A local average in the hard-core lattice gas on a three-dimensional net with coordination 3 and 5

The infinite net has sites A, B, C and D in each cell (x,y,z). The bonds are A–B, A–B(0,1,0), A–D, A–D(0,−1,0), A–D(0,0,−1), B–C(−1,0,0), C–D, C–D(0,−1,0) and their translates, where a bare letter means cell 0. Each site holds n = 0 or 1 particles. The Boltzmann weight has a factor (1 − nᵢnⱼ) for each bond. Bound ⟨nᵢ⟩ on site A, averaged over the lattice's symmetries, in any periodic Gibbs state.

Bounds are rounded outwards (lower ones down, upper ones up), and the gaps between them come from the printed numbers.

Averaging over lattice symmetries keeps a state Gibbs. In a Gibbs state any finite set of free sites has Boltzmann probabilities given its boundary (the Dobrushin–Lanford–Ruelle equations), but the boundary's distribution is unknown. So any quantity's average lies between its least and greatest conditional mean, and terms that average to zero by symmetry may be added to it first. The tables give these conditional means, with one boundary state for each distinct row of means, and in each ⟨X⟩ is the wanted average. Boundary states that break an exclusion, or leave the free sites no allowed state, cannot occur and are left out.

Let site 0 = A be free, with the boundary 1 = B, 2 = B(0,1,0), 3 = D, 4 = D(0,−1,0), 5 = D(0,0,−1). Take X = n₀ and Y = (n₃ + n₄)/2. By symmetry ⟨X⟩ = ⟨Y⟩.
boundary | odds 0:1 | X | Y | X − (X − Y) | X − (1/3)(X − Y)
00000 | 1:1 | 1/2 | 0 | 0 | 1/3
00001 | 1:0 | 0 | 0 | 0 | 0
00010 | 1:0 | 0 | 1/2 | 0.500 | 0.167
00110 | 1:0 | 0 | 1 | 1.000 | 1/3
X − (X − Y) is least at 00000 and 00001, so ⟨X⟩ ≥ 0. X − (1/3)(X − Y) is greatest at 00000 and 00110, so ⟨X⟩ ≤ 1/3.

Let sites 0 = D(0,0,−1) and 1 = A be free, with the boundary 2 = A(0,0,−1), 3 = A(0,1,−1), 4 = C(0,0,−1), 5 = C(0,1,−1), 6 = B, 7 = B(0,1,0), 8 = D, 9 = D(0,−1,0). Take X = (n₀ + n₁)/2 and Y = (n₂ + n₃ + n₈ + n₉)/4. By symmetry ⟨X⟩ = ⟨Y⟩.
boundary | odds 00:01:10 | X | Y | X − (X − Y) | X − (1/7)(X − Y)
00000000 | 1:1:1 | 1/3 | 0 | 0 | 2/7
00000001 | 1:0:1 | 1/4 | 1/4 | 0.250 | 0.250
00000011 | 1:0:1 | 1/4 | 1/2 | 0.500 | 2/7
00000100 | 1:0:1 | 1/4 | 0 | 0 | 0.214
00010001 | 1:0:0 | 0 | 1/4 | 0.250 | 0.036
00010011 | 1:0:0 | 0 | 1/2 | 0.500 | 0.071
00010100 | 1:0:0 | 0 | 0 | 0 | 0
01000011 | 1:0:0 | 0 | 3/4 | 0.750 | 0.107
11000011 | 1:0:0 | 0 | 1 | 1.000 | 0.143
X − (X − Y) is least at 00000000, 00000100 and 00010100, so ⟨X⟩ ≥ 0. X − (1/7)(X − Y) is greatest at 00000000 and 00000011, so ⟨X⟩ ≤ 2/7.

Let sites 0 = A, 1 = B and 2 = B(0,1,0) be free, with the boundary 3 = D, 4 = D(0,−1,0), 5 = D(0,0,−1), 6 = A(0,−1,0), 7 = C(−1,0,0), 8 = A(0,1,0), 9 = C(−1,1,0). Take X = n₀, Y = (n₃ + n₄ + n₅ + n₆ + n₈)/5 and V = (n₆ + n₈)/2. By symmetry ⟨X⟩ = ⟨Y⟩ and ⟨X⟩ = ⟨V⟩.
boundary | odds 000:001:010:011:100 | X | Y | V | X − (5/8)(X − Y) + (1/4)(X − V) | X − (5/9)(X − Y) + (2/9)(X − V)
0000000 | 1:1:1:1:1 | 1/5 | 0 | 0 | 1/8 | 0.133
0000001 | 1:0:1:0:1 | 1/3 | 0 | 0 | 0.208 | 0.222
0000010 | 1:0:1:0:1 | 1/3 | 1/5 | 1/2 | 0.208 | 0.222
0000101 | 1:0:0:0:1 | 1/2 | 0 | 0 | 0.313 | 1/3
0000110 | 1:0:0:0:1 | 1/2 | 1/5 | 1/2 | 0.313 | 1/3
0001010 | 1:0:0:0:1 | 1/2 | 2/5 | 1 | 0.313 | 1/3
0010000 | 1:1:1:1:0 | 0 | 1/5 | 0 | 1/8 | 0.111
0010010 | 1:0:1:0:0 | 0 | 2/5 | 1/2 | 1/8 | 0.111
0011010 | 1:0:0:0:0 | 0 | 3/5 | 1 | 1/8 | 0.111
0110000 | 1:1:1:1:0 | 0 | 2/5 | 0 | 0.250 | 0.222
0110010 | 1:0:1:0:0 | 0 | 3/5 | 1/2 | 0.250 | 0.222
1110000 | 1:1:1:1:0 | 0 | 3/5 | 0 | 0.375 | 1/3
X − (5/8)(X − Y) + (1/4)(X − V) is least at 0000000, 0010000 and two other rows, so ⟨X⟩ ≥ 1/8. X − (5/9)(X − Y) + (2/9)(X − V) is greatest at 0000101, 0000110 and two other rows, so ⟨X⟩ ≤ 1/3.

Using every such identity gives a linear program for the boundary states' probabilities. Each row below adds one set of free sites, which replaces any that it contains. Gaps are relative to |⟨nᵢ⟩|, which is 0.187 at the Monte Carlo estimate.
region added | unknowns | ⟨nᵢ⟩ ≥ | ⟨nᵢ⟩ ≤ | gap | time
each single site | 26 | 0.066 | 0.334 | 143% | 0.02 s
C(−1,0,0), B | 27 | 0.076 | 0.334 | 138% | 0.01 s
A, B | 55 | 0.124 | 0.243 | 64% | 0.02 s
D(0,0,−1), A | 131 | 0.124 | 0.232 | 58% | 0.03 s
A, B, B(0,1,0) | 125 | 0.125 | 0.232 | 57% | 0.03 s
C(−1,0,0), A, B | 214 | 0.146 | 0.229 | 44% | 0.06 s
D(0,−1,0), A, B, C | 350 | 0.146 | 0.226 | 43% | 0.1 s
C(−1,0,0), A, B, C(−1,1,0), B(0,1,0) | 296 | 0.146 | 0.226 | 43% | 0.08 s
A, C, D, A(0,1,0), B(0,1,0), C(0,1,0) | 704 | 0.167 | 0.225 | 31% | 0.4 s
D(0,−1,0), C(−1,0,0), A, B, C, C(−1,1,0), B(0,1,0) | 1,388 | 0.168 | 0.217 | 26% | 4 s

In row 8, the range is [0.000, 0.501] from one region and its own symmetries alone, [0.143, 0.273] with identities between single sites and [0.146, 0.235] with those between pairs. The largest shifts, in total variation, that each neighbour alone can cause in a site's distribution sum to as much as 5×1/2 = 2.50, so Dobrushin's criterion does not apply. With an added weight w^(nᵢ) for each site, row 8 gives [0.141, 0.203] at w = 4/5, [0.143, 0.212] at w = 7/8, [0.149, 0.240] at w = 8/7 and [0.150, 0.250] at w = 5/4.